Order of two Bloch levels at Γ in a body-centred tetragonal lattice with space group I4̄m2

A particle in the infinite continuum has H = −∇² + V, with

V = 0.6 C₁ + 0.5 C₂ − 0.3 C₃
C₁ = cos x cos y
C₂ = cos x sin z − cos y sin z
C₃ = cos 2x cos y cos z + cos x cos 2y cos z

The coordinates are the phases bᵢ·r of the conventional cell's reciprocal basis, so ∇² = ∂x² + ∂y² + 1.5∂z², with energies in units of ħ²b₁²/2m. Reciprocal vectors G = (h, j, l) have integer entries with h + j + l even, and |G|² = h² + j² + 1.5l².

At Bloch vector k = (0, 0, 0), sector A is even under (x, y, z) → (−y, −x, −z), and odd under (−x, y, z). Sector B is even under (x, −y, z), and odd under (−x, y, z). Bound their lowest levels, E_A and E_B, and Δ = E_B − E_A.

Bounds are rounded outwards (lower ones down, upper ones up), and each term in a sum's upper bound is rounded up. Percentages, and bounds on Δ for this V, come from the printed numbers.

Term by term V ≥ −(0.6×1 + 0.5×2 + 0.3×2) = −2.2, and subdividing the cell proves V ≥ v = −1.61.

Sector A has symmetrized waves of kinetic energy 2, 6.5, 6.5, …, of which five are needed.

function | kinetic energy t | mean square
f₁ = sin x sin y | 2 | 1/4
f₂ = sin 2x sin y cos z + sin x sin 2y cos z | 6.5 | 1/4
f₃ = sin 2x sin y sin z − sin x sin 2y sin z | 6.5 | 1/4
f₄ = sin 2x sin 2y | 8 | 1/4
f₅ = sin 3x sin 2y cos z + sin 2x sin 3y cos z | 14.5 | 1/4

C₁f₁ = (1/4) f₄
C₂f₁ = (1/2) f₃
C₃f₁ = −(1/4) f₂ + (1/4) f₅
Vf₁ = 0.075 f₂ + 0.25 f₃ + 0.15 f₄ − 0.075 f₅

So f₁ has energy θ = 2, and squared couplings (after normalization) w₂ = 0.075² = 0.005625, w₃ = 0.25² = 0.0625, w₄ = 0.15² = 0.0225 and w₅ = 0.075² = 0.005625. W = V − v is nonnegative with mean 1.61 in f₁, so Cauchy–Schwarz gives W ≥ |Wf₁⟩⟨Wf₁|/⟨f₁, Wf₁⟩ (Aronszajn). This rank-one term lifts the lowest level of −∇² + v from 0.39 to at least E, for any E between that and the next level, 4.89, at which Σ w/(t + v − E) ≤ 1.61²/(E − 0.39) − 1.61. At E = 1.971 the left side is 0.068125/2.919 + 0.0225/4.419 + 0.005625/10.919 ≤ 0.0234 + 0.0051 + 0.0006 = 0.0291 and the right is at least 0.0295, so E_A ≥ 1.971. V averages −0.15 in f₃, so f₁ + u f₃ has energy (2 + 0.5 u + 6.35 u²)/(1 + u²), and u = −0.057 gives E_A ≤ 1.986.

Sector B starts at t = 2, 2.5, 2.5, …, of which twelve are needed.

function | t | mean square
g₁ = sin x cos y | 2 | 1/4
g₂ = sin x sin z | 2.5 | 1/4
g₃ = sin x cos z | 2.5 | 1/4
g₄ = sin 2x | 4 | 1/2
g₅ = sin 2x cos y sin z | 6.5 | 1/8
g₆ = sin 2x cos y cos z | 6.5 | 1/8
g₇ = sin x cos 2y sin z | 6.5 | 1/8
g₈ = sin x cos 2y cos z | 6.5 | 1/8
g₉ = sin 2x cos 2y | 8 | 1/4
g₁₀ = sin 3x cos z | 10.5 | 1/4
g₁₁ = sin 3x cos 2y cos z | 14.5 | 1/8
g₁₂ = sin 2x cos 3y cos z | 14.5 | 1/8

C₁g₁ = (1/4) g₄ + (1/4) g₉
C₂g₁ = −(1/2) g₂ + (1/2) g₅ − (1/2) g₇
C₃g₁ = −(1/4) g₃ + (1/4) g₆ − (1/4) g₈ + (1/4) g₁₀ + (1/4) g₁₁ + (1/4) g₁₂
Vg₁ = −0.25 g₂ + 0.075 g₃ + 0.15 g₄ + 0.25 g₅ − 0.075 g₆ − 0.25 g₇ + 0.075 g₈ + 0.15 g₉ − 0.075 g₁₀ − 0.075 g₁₁ − 0.075 g₁₂

Here θ = 2, and w₂ = 0.25² = 0.0625, w₃ = 0.075² = 0.005625, w₄ = 0.15²×2 = 0.045, w₅ = 0.25²/2 = 0.03125, w₆ = 0.075²/2 = 0.0028125, w₇ = 0.25²/2 = 0.03125, w₈ = 0.075²/2 = 0.0028125, w₉ = 0.15² = 0.0225, w₁₀ = 0.075² = 0.005625, w₁₁ = 0.075²/2 = 0.0028125 and w₁₂ = 0.075²/2 = 0.0028125. Now W has mean 1.61, and E = 0.87 lies between 0.39 and 0.89. The sum is 0.068125/0.02 + 0.045/1.52 + 0.068125/4.02 + 0.0225/5.52 + 0.005625/8.02 + 0.005625/12.02 ≤ 3.407 + 0.030 + 0.017 + 0.005 + 0.001 + 0.001 = 3.461, against 1.61²/0.48 − 1.61 ≥ 3.79, so E_B ≥ 0.87. V averages 0 in g₂, so g₁ + u g₂ has energy (2 − 0.5 u + 2.5 u²)/(1 + u²), and u = 0.41 gives E_B ≤ 1.90.

So far −1.116 ≤ Δ ≤ −0.071, which already puts B lower. Now let P project on a sector's n functions of least kinetic energy, listed above or not. Ritz's upper bound ignores the rest. Schur's lower bound keeps the couplings to them, but lowers V to −1.61 among them. Aronszajn's lowers W = V + 1.61 ≥ 0 to WP(PWP)⁻¹PW, and also bounds the second level, which Temple's inequality needs.

sector | n | Ritz (upper) | Schur | Aronszajn | Temple | (upper − best lower)/splitting | time
A | 1 | 2.000 | 1.971 | 1.971 | 1.966 | 19% | 5 ms
A | 3 | 1.9845 | 1.9777 | 1.9778 | 1.9763 | 4.3% | 4 ms
A | 7 | 1.97995 | 1.97936 | 1.97936 | 1.97846 | 0.38% | 5 ms
A | 16 | 1.97944002 | 1.97943904 | 1.97943904 | 1.97943504 | 0.00064% | 5 ms
B | 1 | 2.00 | 0.82 | 0.87 | no bound | 733% | 4 ms
B | 3 | 1.89 | 1.74 | 1.75 | 1.52 | 91% | 4 ms
B | 8 | 1.8325 | 1.8231 | 1.8234 | 1.7563 | 5.9% | 5 ms
B | 19 | 1.82569 | 1.82525 | 1.82525 | 1.81809 | 0.29% | 6 ms
B | 43 | 1.8253052 | 1.8253039 | 1.8253039 | 1.8252629 | 0.00084% | 10 ms

Hence −0.15413612 ≤ Δ ≤ −0.15413384, and B is lower. Among all the levels at this k (uncertified), E_A is band 5 and E_B is shared by bands 3 and 4.

First-order perturbation theory gives Δ = 0, missing the splitting. Second order gives 2 − 0.068125/4.5 − 0.0225/6 − 0.005625/12.5 ≈ 1.98066 for A, which is provably too high, by about 0.79% of |Δ|. For B it gives 2 − 0.068125/0.5 − 0.045/2 − 0.068125/4.5 − 0.0225/6 − 0.005625/8.5 − 0.005625/12.5 ≈ 1.82125, which is provably too low, by about 2.6% of |Δ|.

With λV in place of V, the two unrounded second-order sums predict Δ ≈ −0.1594 λ².

λ | predicted | certified Δ
−1 | −0.159 | [−0.114, −0.113]
0.25 | −0.00996 | [−0.0103, −0.0102]
0.5 | −0.0399 | [−0.0412, −0.0411]
1 | −0.159 | [−0.155, −0.154]
2 | −0.638 | [−0.504, −0.503]
4 | −2.55 | [−1.41, −1.40]